Free energy of the spin-1 Ising antiferromagnet in a field on the square lattice

The infinite square lattice has a site at each integer (x,y). Bonds join sites that differ by (1,0) or (0,1). Each site has a spin σ = +1, 0 or −1. The Boltzmann weight has a factor (2/3)^(σᵢσⱼ) for each bond and (4/3)^σᵢ for each site. Bound κ = lim Z^(1/N), where Z sums these weights on a rectangle of N sites with free boundaries. The free energy per site is −kT ln κ.

Bounds are rounded outwards (lower ones down, upper ones up), and the gaps between them come from the printed numbers.

Let λₙ and μₙ be the growth factors of Z per row on an open strip and on a cylinder, with rows of n sites. Building Z column by column instead uses a matrix S that is symmetric, because the weights are mirror symmetric. Rayleigh's principle for S, with half of a strip as trial vector, gives κ^(n−m) ≥ λₙ/λₘ for odd m < n, and tr Sⁿ gives κⁿ ≤ μₙ for even n (Calkin–Wilf).

Each growth factor is the top eigenvalue of a transfer matrix T. Rows equivalent under spatial symmetry form one class. Entry (i, j) sums the weights of all rows of class j that can follow one of class i.

Strip of 1, on +, 0, −: 72T = [64 72 81; 96 72 54; 144 72 36] maps (8, 8, 9) to (1817, 1830, 2052), so 1817/8 ≤ 72λ₁ ≤ 1830/8. Numerically, λ₁ ≈ 3.1649.
Strip of 2, on ++, +0, +−, 00, 0−, −−: 7776T = [4096 13824 23328 7776 17496 6561; 6144 17280 25272 7776 14580 4374; 9216 22464 31428 7776 12636 2916; 9216 20736 23328 7776 11664 2916; 13824 25920 25272 7776 9720 1944; 20736 31104 23328 7776 7776 1296] maps (48, 49, 56, 49, 54, 58) to (3886698, 3978900, 4535568, 3944808, 4367520, 4701888), so 3944808/49 ≤ 7776λ₂ ≤ 3978900/49. Numerically, λ₂ ≈ 10.414.
Cylinder of 2, joined both ways round, on ++, +0, +−, 00, 0−, −−: 11664T = [4096 20736 52488 11664 26244 6561; 6144 25920 56862 11664 21870 4374; 9216 33696 70713 11664 18954 2916; 9216 31104 52488 11664 17496 2916; 13824 38880 56862 11664 14580 1944; 20736 46656 52488 11664 11664 1296] maps (44, 46, 53, 45, 49, 51) to (6061391, 6295926, 7305651, 6149052, 6748866, 7002936), so 6149052/45 ≤ 11664μ₂ ≤ 7305651/53. Numerically, μ₂ ≈ 11.789.

Each eigenvalue lies between a Rayleigh quotient and the largest ratio (Tv)ᵢ/vᵢ of a positive vector (Collatz–Wielandt), and what follows uses those enclosures unrounded, or the exact values. The table takes the best m, and gives the least gap so far in ln κ over the estimated entropy, Δ ≈ 0.988 per site.
n | m | κ ≥ | κ ≤ | gap/Δ | time
2 | 1 | 3.2905 | 3.4336 | 4.3% | <0.01 s
3 | 1 | 3.2948 | – | 4.2% | <0.01 s
4 | 3 | 3.2990 | 3.3088 | 0.30% | <0.01 s
5 | 3 | 3.2991 | – | 0.30% | <0.01 s
6 | 5 | 3.2992 | 3.3004 | 0.037% | 0.01 s
7 | 5 | 3.2992 | – | 0.037% | 0.01 s
8 | 7 | 3.29922 | 3.29939 | 0.0052% | 0.1 s
9 | 7 | 3.29922 | – | 0.0052% | 0.1 s
10 | 9 | 3.299225 | 3.299253 | 0.00086% | 1 s
11 | 9 | 3.299225 | – | 0.00086% | 1 s
12 | 11 | 3.2992253 | 3.2992301 | 0.00015% | 15 s

Parity matters here: μ₃^(1/3) = 3.265 is below κ. The trial vector may also weight the states +, 0, − along each side of the strip: (46, 44, 50) lifts √(λ₃/λ₁) from 3.2948 to 3.2980, and (10, 8, 11) lifts √(λ₅/λ₃) from 3.299159 to 3.299219.

Altogether 1.1936876 ≤ ln κ ≤ 1.1936892. With all weights raised to the powers 1 ∓ 0.005, μ₁₂ gives κ ≤ 3.2958517 and κ ≤ 3.3026368. As ln κ is convex in that power, chords to κ ≥ 3.2992253 bound its slope, the mean log weight per site: 0.2046 ≤ ⟨ln w⟩ ≤ 0.2067. So the entropy has 0.9869 ≤ ln κ − ⟨ln w⟩ ≤ 0.9891.